Bounds on the inversion barrier of SH₂Cl⁺

SH₂Cl⁺ has the mirror plane yz, with z pointing from S to Cl and the SH₂ bisector tilted by ω from −z towards +y. The geometries, and the symmetries whose lowest states are wanted, are (each labelled in its own group):
ω | S–H | S–Cl | ∠HSH | state | configuration
0° | 1.36 Å | 1.99 Å | 120° | ¹A₁ in C₂v | 7a₁² 8a₁² 3b₁² 9a₁² 3b₂² 4b₁² 4b₂²
20° | 1.36 Å | 2.00 Å | 115° | ¹A′ in Cs | 9a′² 10a′² 3a″² 11a′² 12a′² 4a″² 13a′²
76° | 1.37 Å | 2.03 Å | 94° | ¹A′ in Cs | 9a′² 10a′² 3a″² 11a′² 12a′² 4a″² 13a′²

At each geometry Ĥ is the Coulomb Hamiltonian of 14 electrons (20 more are frozen) in 10 orbitals: the highest occupied orbitals of restricted Hartree–Fock in cc-pVTZ, and the virtual combinations that complete the STO-3G space by largest overlap. Its rounded integrals define a finite-basis problem, not the continuum one. Bound the energy differences, in mEh, from k Lanczos steps on each Hartree–Fock (HF) determinant. Bounds are rounded outwards. Widths are taken from the printed bounds; other table entries, intermediate steps and diagnostics use unrounded values.

As exceptions, Ritz differences, bounds on differences and percentages based on them come from bounds that are already rounded. The percentage after “at least” is rounded down.

Count each spectrum from its own HF energy (−857.907 Eh at 76°), so that the first Lanczos element is a₁ = 0. Later diagonal elements are a_k, and off-diagonal ones b_k. β is the second level rounded down, proved by an untimed Cholesky factorization of the whole matrix with its lowest state lifted. Percentages are the largest uncertified weights of excitations.
ω | HF energy | states | second level | β | largest part of b₁² | b₁ | a₂ | b₂
0° | 58.5418 | 1338 | 75% 4b₂² → 10a₁² | 298 | 11% 9a₁² → 10a₁² | 264.63 | 1515.95 | 538.74
20° | 49.93951 | 2528 | 90% 13a′ → 14a′ | 135 | 11% 3a″² → 5a″² | 267.92 | 1497.59 | 544.41
76° | 0 | 2528 | 87% 13a′ → 14a′ | 188 | 11% 3a″² → 5a″² | 275.42 | 1448.71 | 553.01

The lowest Ritz value U is an upper bound, and Temple's U − σ²/(β − U) a lower one. Lehmann's, the best from the same moments, is the lowest level after adding the diagonal element that makes β an eigenvalue. Take k = 2. At 76°, U = 1448.71/2 − √(1448.71²/4 + 275.42²) ≈ −50.59, with the residual σ = 553.01×50.59/√(275.42² + 50.59²) = 99.91, so Temple gives −50.59 − 99.91²/238.59 ≈ −92.5. Lehmann's extra element is 188 + 553.01²/(1448.71 − 188 + 275.42²/188) = 371.8, which gives −87.3. At 0°, U = 1515.95/2 − √(1515.95²/4 + 264.63²) ≈ −44.87, with the residual σ = 538.74×44.87/√(264.63² + 44.87²) = 90.06, so Temple gives −44.87 − 90.06²/342.87 ≈ −68.6. Lehmann's extra element is 298 + 538.74²/(1515.95 − 298 + 264.63²/298) = 497.8, which gives −65.7.

To enclose the difference between 0° and 76° (uncertified, 65.47), start from that of the HF energies, add a bound on the first one's correlation energy, and subtract the opposite bound on the second's. The correlation energies shown use Lehmann's bound:
k | ms | correlation, 76° | correlation, 0° | Ritz difference (no bound) | Temple | Lehmann | width/difference
1 | 13 | [−403.6, 0] | [−235.0, 0] | 58.5 | [−176.5, 462.2] | [−176.5, 462.2] | 9.8
2 | 26 | [−87.3, −50.5] | [−65.7, −44.8] | 64.2 | [40.4, 106.3] | [43.3, 101.1] | 0.88
3 | 37 | [−62.7, −55.7] | [−53.1, −48.9] | 65.34 | [59.7, 74.4] | [61.1, 72.4] | 0.17
4 | 49 | [−58.4, −56.7] | [−51.0, −49.8] | 65.44 | [63.7, 67.9] | [64.2, 67.2] | 0.046
6 | 73 | [−57.24, −57.06] | [−50.24, −50.13] | 65.47 | [65.28, 65.79] | [65.36, 65.66] | 0.0046
8 | 94 | [−57.129, −57.095] | [−50.187, −50.166] | 65.47 | [65.417, 65.541] | [65.449, 65.505] | 0.00086

Against the uncertified −57.10 and −50.18, the printed upper bounds at k = 4 are off by 0.4 and 0.38, which cancel to 0.02 in their difference. In the enclosure they add, along with Lehmann's 1.3 and 0.82, to 2.9 before its own rounding. The first row to prove that 0° lies above 76° is k = 2. Correlation within this space raises the difference by at least 11%.

ω | largest weights (uncertified) | correlation, k = 8 | above 76° | kJ/mol | CCSD(T), kJ/mol
0° | 96% RHF | [−50.187, −50.166] | [65.449, 65.505] | [171.83, 171.99] | 148.7
20° | 96% RHF | [−52.398, −52.310] | [54.636, 54.759] | [143.44, 143.77] | 127.8
76° | 95% RHF | [−57.129, −57.095] | 0 | 0 | 0

No other symmetry of the same spin in this space falls below these bounds. So in this model any path from 76° through the 0° geometry climbs at least 171.83 kJ/mol; other paths are not bounded. The last column, uncertified, correlates the valence electrons in all of cc-pVTZ. It puts 0° 14% below the middle of its interval, an effect of the small space that the bounds do not cover.